Quantum Max Cut on a gyroelongated square bipyramid

On 10 qubits, hᵢⱼ = (1 − SWAPᵢⱼ)/2 projects on a singlet. Bound the top eigenvalue λ of Σ hᵢⱼ over the 24 edges 1–2, 1–4, 1–5, 1–6, 1–9, 2–3, 2–6, 2–7, 2–9, 3–4, 3–7, 3–8, 3–9, 4–5, 4–8, 4–9, 5–6, 5–8, 5–10, 6–7, 6–10, 7–8, 7–10, 8–10.

Bounds are rounded outwards (lower ones down, upper ones up). Percentages come from the printed bounds, and the share of λ that the matching achieves is rounded down.

Any state's score bounds λ from below. A maximum cut, {1,3,6,8,9,10} | {2,4,5,7}, misses 1–6, 1–9, 2–7, 3–8, 3–9, 4–5, 6–10, 8–10, and scores 16/2 as a product state. Singlets on the matching 1–9, 2–7, 3–8, 4–5, 6–10 leave 1/4 on the other edges, and score 5 + 19/4 = 9.75.

From above, a star of d edges has Σh ≤ (d+1)/2, so the positive parts of 2⟨h⟩ − 1 form a fractional matching. Its dual, yᵢ + yⱼ ≥ 1 with y = 1/2 on every vertex, gives λ ≤ (24 + 5)/2 = 14.5.

Squares of Hermitian operators are nonnegative, and expand by h² = h and {hᵢⱼ, hᵢₖ} = (hᵢⱼ + hᵢₖ − hⱼₖ)/2. Images are under the 16 symmetries generated by (1 2)(3 4)(5 7), (1 4 3 2)(5 8 7 6) and (1 5 4 8 3 7 2 6)(9 10).
  (3 − 2(h₁,₂ + h₁,₆ + h₂,₆))² = 9 − 6(h₁,₂ + h₁,₆ + h₂,₆), weight 1, 8 images
  (3 − 2(h₁,₂ + h₁,₉ + h₂,₉))² = 9 − 6(h₁,₂ + h₁,₉ + h₂,₉), weight 1, 8 images
The weighted sum is ≥ 0, with constant 8×9 + 8×9 = 144. Each coefficient of −h should reach 12:
  8 edges like 1–2: 2×6 = 12
  8 edges like 1–5: 2×6 = 12
  8 edges like 1–9: 2×6 = 12
So λ ≤ 144/12 = 12.

Diagonalization certifies 10.96505 ≤ λ ≤ 10.96506. Measured from the lower end, the stars are 32% off and these squares 9.4%. At level k of a hierarchy, a semidefinite program finds the best sum of squares of degree-k polynomials in Paulis or swaps:
  Pauli level 1 (7 moments): λ ≤ 13.5001, 23% off
  swap level 1 (63 moments): λ ≤ 11.2122, 2.3% off
  Pauli level 2 (63 moments, 0.1 s): λ ≤ 11.1285, 1.5% off
  swap level 1 plus products of two edges (324 moments, 1 s): λ ≤ 10.96506, <0.001% off

Uncertified ⟨h⟩ at swap level 1 (in brackets, the top eigenstate), for one edge of each symmetry class: 0.46 (0.47) on 1–2, 0.45 (0.42) on 1–5, 0.49 (0.49) on 1–9.

Total spin 5 scores 0. For each lower total spin S, the top eigenvalue, and its bound from swap level 1 with ⟨hS²⟩ = S(S+1)⟨h⟩ imposed:
  S = 4, irrep [9,1], dimension 10 − 1 = 9: 3.5; bound 3.754
  S = 3, irrep [8,2], dimension 45 − 10 = 35: x/2 ≈ 6.618, where x² − 22x + 116 = 0; bound 6.792
  S = 2, irrep [7,3], dimension 120 − 45 = 75: 8.715; bound 9.017
  S = 1, irrep [6,4], dimension 210 − 120 = 90: 10.216; bound 10.485
  S = 0, irrep [5,5], dimension 252 − 210 = 42: x/2 ≈ 10.965, where x³ − 44x² + 600x − 2544 = 0; bound 11.213
Only S = 0 has a bound reaching λ.

By the printed squares alone, the matching achieves 9.75/12 ≥ 81.2% of λ.